The order of the levels of a potential that changes its power

In the continuum in three dimensions, H = −∇² + V(r) (ħ = 1, mass ½), with V(r) = 30√(1 + r⁴). A level's label starts with its number of radial nodes plus one. In what order do the lowest levels come, and how short a proof does each step have?

Bounds are rounded outwards (lower ones down, upper ones up), and each staircase's heights away from the curve that it bounds, sometimes with an extra margin. Gaps between levels come from the printed numbers.

At a fixed energy ε, the reduced radial function obeys w″ = Qw, with Q = ℓ(ℓ + 1)/r² + (V − ε). By Sturm's theorem its zeros count the sector's levels below ε, and raising Q can only remove zeros. So a staircase above Q can prove that one level is below ε, and a staircase below Q that the next is above. The table lists consecutive levels from a validated integration, with the running number of states, not counting spin. It then gives the uncertified kinetic energy, the gap to the next level, between the middles of their intervals and relative to the lower one's kinetic energy, a separating ε, and the fewest steps found for the two staircases, with at most 60 each and round radii.

level | E between | states | ⟨T⟩ | gap | ε | steps
1s | 38.948 and 38.949 | 1 | 5.74 | 132% | 41 | 6 + 2
1p | 46.50 and 46.51 | 4 | 10.5 | 79% | 51 | 8 + 4
1d | 54.82 and 54.83 | 9 | 15.6 | 8.7% | 55.5 | 47 + 32
2s | 56.17 and 56.18 | 10 | 16.2 | 46% | 60 | 7 + 5
1f | 63.68 and 63.69 | 17 | 20.9 | 7.6% | – | none found
2p | 65.27 and 65.28 | 20 | 21.5 | 36% | 69 | 16 + 4
1g | 72.94 and 72.95 | 29 | 26.4 | 6.2% | – | none found
2d | 74.580 and 74.581 | 34 | 26.9 | 3.0% | – | none found
3s | 75.400 and 75.401 | 35 | 27.2 | – | – | –

Three of these pairs of staircases are written out below. On a step of height ±k², let a be k times its length. Then y = w′/w becomes k(y + k tanh a)/(k + y tanh a) for +k², and k(y − k tan a)/(k + y tan a) for −k². w starts at zero, and the last step adds a zero if it's entered with y < −k. A wall is an infinitely high step, which starts w at zero or ends the count. Each row gives the radius where a step ends, its height (proved in interval arithmetic), a, the new y and the zeros so far. The proof itself uses unrounded a and y.

For 1p < 51, Q = 2/r² − 51 + 30√(1 + r⁴), and a staircase above Q must give at least one zero:
r | height | a | y | zeros
0.175 | wall | – | ∞ | 0
0.32 | 44.4 | 0.9662 | 8.920 | 0
0.47 | −1.3 | 0.1710 | 3.710 | 0
0.85 | −11.2 | 1.272 | −1.555 | 0
1 | −6.5 | 0.3824 | −3.419 | 0
1.2 | 3 | 0.3464 | −8.299 | 0
1.6 | 32.3 | 2.273 | 6.366 | 1
∞ | wall | – | – | 1

For 1d > 51, Q = 6/r² − 51 + 30√(1 + r⁴), and a staircase below Q must give no zeros:
r | height | a | y | zeros
0.45 | 9.23 | 1.367 | 3.460 | 0
1.05 | −6.03 | 1.473 | −1.405 | 0
1.25 | −0.91 | 0.1908 | −2.222 | 0
∞ | 8.49 | – | k ≈ 2.914 | 0

For 2s < 60, Q = 30√(1 + r⁴) − 60, and a staircase above Q must give at least two zeros:
r | height | a | y | zeros
0.48 | −29.2 | 2.594 | −8.857 | 0
0.89 | −21.7 | 1.910 | 0.6806 | 1
1 | −17.5 | 0.4602 | −1.289 | 1
1.15 | −10.2 | 0.4791 | −3.730 | 1
1.3 | −1 | 0.1500 | −8.895 | 1
1.7 | 31.8 | 2.256 | 6.221 | 2
∞ | wall | – | – | 2

For 1f > 60, Q = 12/r² − 60 + 30√(1 + r⁴), and a staircase below Q must give no zeros:
r | height | a | y | zeros
0.49 | 20.83 | 2.236 | 4.669 | 0
0.66 | 0.27 | 0.08833 | 2.632 | 0
1.15 | −6.59 | 1.258 | −1.272 | 0
1.35 | −1.19 | 0.2182 | −2.042 | 0
∞ | 8.94 | – | k ≈ 2.990 | 0

For 2p < 69, Q = 2/r² − 69 + 30√(1 + r⁴), and a staircase above Q must give at least two zeros:
r | height | a | y | zeros
0.081 | wall | – | ∞ | 0
0.15 | 265.9 | 1.125 | 20.15 | 0
0.21 | 49.9 | 0.4238 | 10.73 | 0
0.265 | 6.4 | 0.1391 | 6.984 | 0
0.32 | −10.4 | 0.1774 | 4.615 | 0
0.39 | −19.3 | 0.3075 | 2.414 | 0
0.47 | −25.5 | 0.4040 | 0.2119 | 0
0.85 | −29.2 | 2.053 | 11.38 | 1
1 | −24.5 | 0.7425 | 2.198 | 1
1.1 | −20.2 | 0.4494 | 0.02463 | 1
1.2 | −15 | 0.3873 | −1.551 | 1
1.3 | −8.9 | 0.2983 | −2.938 | 1
1.4 | −1.9 | 0.1378 | −4.443 | 1
1.55 | 10 | 0.4743 | −8.031 | 1
1.95 | 49.5 | 2.814 | 7.845 | 2
∞ | wall | – | – | 2

For 1g > 69, Q = 20/r² − 69 + 30√(1 + r⁴), and a staircase below Q must give no zeros:
r | height | a | y | zeros
0.65 | 10.9 | 2.146 | 3.393 | 0
1.25 | −6.59 | 1.540 | −1.822 | 0
1.45 | −0.55 | 0.1483 | −3.053 | 0
∞ | 10.35 | – | k ≈ 3.217 | 0